Keeping one direction of a positive remainder for a well between two plateaus

(a) A particle on the line has H = −d²/dx² + V with V = 2 tanh³x + 20 tanh²x − (1/2) tanh x (ħ²/2m = 1). E₀ is its lowest energy. Compare V with a solvable potential, then improve that bound by the Cauchy–Schwarz inequality.
(b) As in (a), with V = 2 tanh³x + 20 tanh²x − tanh x.
(c) As in (a), with V = 2 tanh³x + 20 tanh²x − 9 tanh x.

Bounds are rounded outwards (lower ones down, upper ones up). Percentages come from the rounded numbers as printed.

(a) Put t = tanh x ∈ (−1, 1), so that t′ = 1 − t² and V = 2t³ + 20t² − t/2, which tends to 37/2 on the left and 43/2 on the right.

With the Rosen–Morse potential V₀ = 20t², H₀ has levels eₙ = 20 − (4 − n)² while 4 − n > 0, and a continuum from 20. It has φ = sech⁴x at energy e₀ = 4 and a gap Δ = 7 above it. The remainder P = V − V₀ + 3/2 is nonnegative,
  V − V₀ + 3/2 = 2t³ − t/2 + 3/2 = (t + 1)[2(t − 1/2)² + 1] ≥ 0
and dropping it gives E₀ ≥ 4 − 3/2 = 5/2.

Keep instead P ≥ |Pφ⟩⟨Pφ|/⟨P⟩ and H₀ ≥ e₀ + Δ(1 − |φ⟩⟨φ|). Their sum exceeds e₀ by at least the lower eigenvalue δ of a 2 × 2 matrix on the span of φ and Pφ, with trace Δ + ⟨P²⟩/⟨P⟩ and determinant Δ⟨P⟩. Averaging over the normalized φ², (n + 8)⟨tⁿ⁺¹⟩ = n⟨tⁿ⁻¹⟩, so ⟨t⟩ = 0, ⟨t²⟩ = 1/9, ⟨t³⟩ = 0, ⟨t⁴⟩ = 1/33 and ⟨t⁶⟩ = 5/429. Then
  ⟨P⟩ = ⟨2t³ − t/2 + 3/2⟩ = 3/2
  ⟨P²⟩ = ⟨4t⁶ − 2t⁴ + 6t³ + t²/4 − 3t/2 + 9/4⟩ = 20/429 − 2/33 + 1/36 + 9/4 = 5827/2574
  trace = 7 + (5827/2574)/(3/2) = 32854/3861 and determinant = 21/2
so E₀ ≥ 5/2 + δ = 5/2 + 16427/3861 − √((16427/3861)² − 21/2) > 3.99749. From above, φ itself gives E₀ ≤ 5/2 + 3/2 = 4.

So 3.99749 ≤ E₀ ≤ 4.00000, a gap of 0.063% of the zero-point energy (4.00). Numerically (uncertified) E₀ ≈ 3.999185. On the same scale the lower bounds 2.50000 and 3.99749 miss it by 37% and 0.042%, and the upper by 0.020%. The projection recovers 99.9% of what dropping P lost.

(b) Put t = tanh x ∈ (−1, 1), so that t′ = 1 − t² and V = 2t³ + 20t² − t, which tends to 19 on the left and 21 on the right.

With the Rosen–Morse potential V₀ = 20t², H₀ has levels eₙ = 20 − (4 − n)² while 4 − n > 0, and a continuum from 20. It has φ = sech⁴x at energy e₀ = 4 and a gap Δ = 7 above it. The remainder P = V − V₀ + 1 is nonnegative,
  V − V₀ + 1 = 2t³ − t + 1 = (t + 1)[(t − 1)² + t²] ≥ 0
and dropping it gives E₀ ≥ 4 − 1 = 3.

Averaging over the normalized φ², (n + 8)⟨tⁿ⁺¹⟩ = n⟨tⁿ⁻¹⟩, so ⟨t⟩ = 0, ⟨t²⟩ = 1/9, ⟨t³⟩ = 0, ⟨t⁴⟩ = 1/33 and ⟨t⁶⟩ = 5/429. Then
  ⟨P⟩ = ⟨2t³ − t + 1⟩ = 1
  ⟨P²⟩ = ⟨4t⁶ − 4t⁴ + 4t³ + t² − 2t + 1⟩ = 20/429 − 4/33 + 1/9 + 1 = 1334/1287
  trace = 7 + (1334/1287) = 10343/1287 and determinant = 7
so E₀ ≥ 3 + δ = 3 + 10343/2574 − √((10343/2574)² − 7) > 3.9939. From above, φ itself gives E₀ ≤ 3 + 1 = 4.

So 3.9939 ≤ E₀ ≤ 4.0000, a gap of 0.15% of the zero-point energy (4.01). Numerically (uncertified) E₀ ≈ 3.99650. On the same scale the lower bounds 3.0000 and 3.9939 miss it by 25% and 0.065%, and the upper by 0.087%. The projection recovers 99.7% of what dropping P lost.

(c) Put t = tanh x ∈ (−1, 1), so that t′ = 1 − t² and V = 2t³ + 20t² − 9t, which tends to 27 on the left and 13 on the right.

With the Rosen–Morse potential V₀ = 20t² − 8t, H₀ has levels eₙ = 20 − (4 − n)² − 16/(4 − n)² while 4 − n > 2, and a continuum from 12. It has φ = e^x·sech⁴x at energy e₀ = 3 and a gap Δ = 56/9 above it. The remainder P = V − V₀ + 1 is nonnegative,
  V − V₀ + 1 = 2t³ − t + 1 = (t + 1)[(t − 1)² + t²] ≥ 0
and dropping it gives E₀ ≥ 3 − 1 = 2.

Averaging over the normalized φ², (n + 8)⟨tⁿ⁺¹⟩ = n⟨tⁿ⁻¹⟩ + 2⟨tⁿ⟩, so ⟨t⟩ = 1/4, ⟨t²⟩ = 1/6, ⟨t³⟩ = 1/12, ⟨t⁴⟩ = 2/33 and ⟨t⁶⟩ = 25/858. Then
  ⟨P⟩ = ⟨2t³ − t + 1⟩ = 1/6 − 1/4 + 1 = 11/12
  ⟨P²⟩ = ⟨4t⁶ − 4t⁴ + 4t³ + t² − 2t + 1⟩ = 50/429 − 8/33 + 1/3 + 1/6 − 1/2 + 1 = 125/143
  trace = 56/9 + (125/143)/(11/12) = 101588/14157 and determinant = 154/27
so E₀ ≥ 2 + δ = 2 + 50794/14157 − √((50794/14157)² − 154/27) > 2.9103. From above, φ itself gives E₀ ≤ 2 + 11/12 = 35/12 < 2.9167.

So 2.9103 ≤ E₀ ≤ 2.9167, a gap of 0.16% of the zero-point energy (3.90). Numerically (uncertified) E₀ ≈ 2.91409. On the same scale the lower bounds 2.0000 and 2.9103 miss it by 23% and 0.097%, and the upper by 0.067%. The projection recovers 99.6% of what dropping P lost.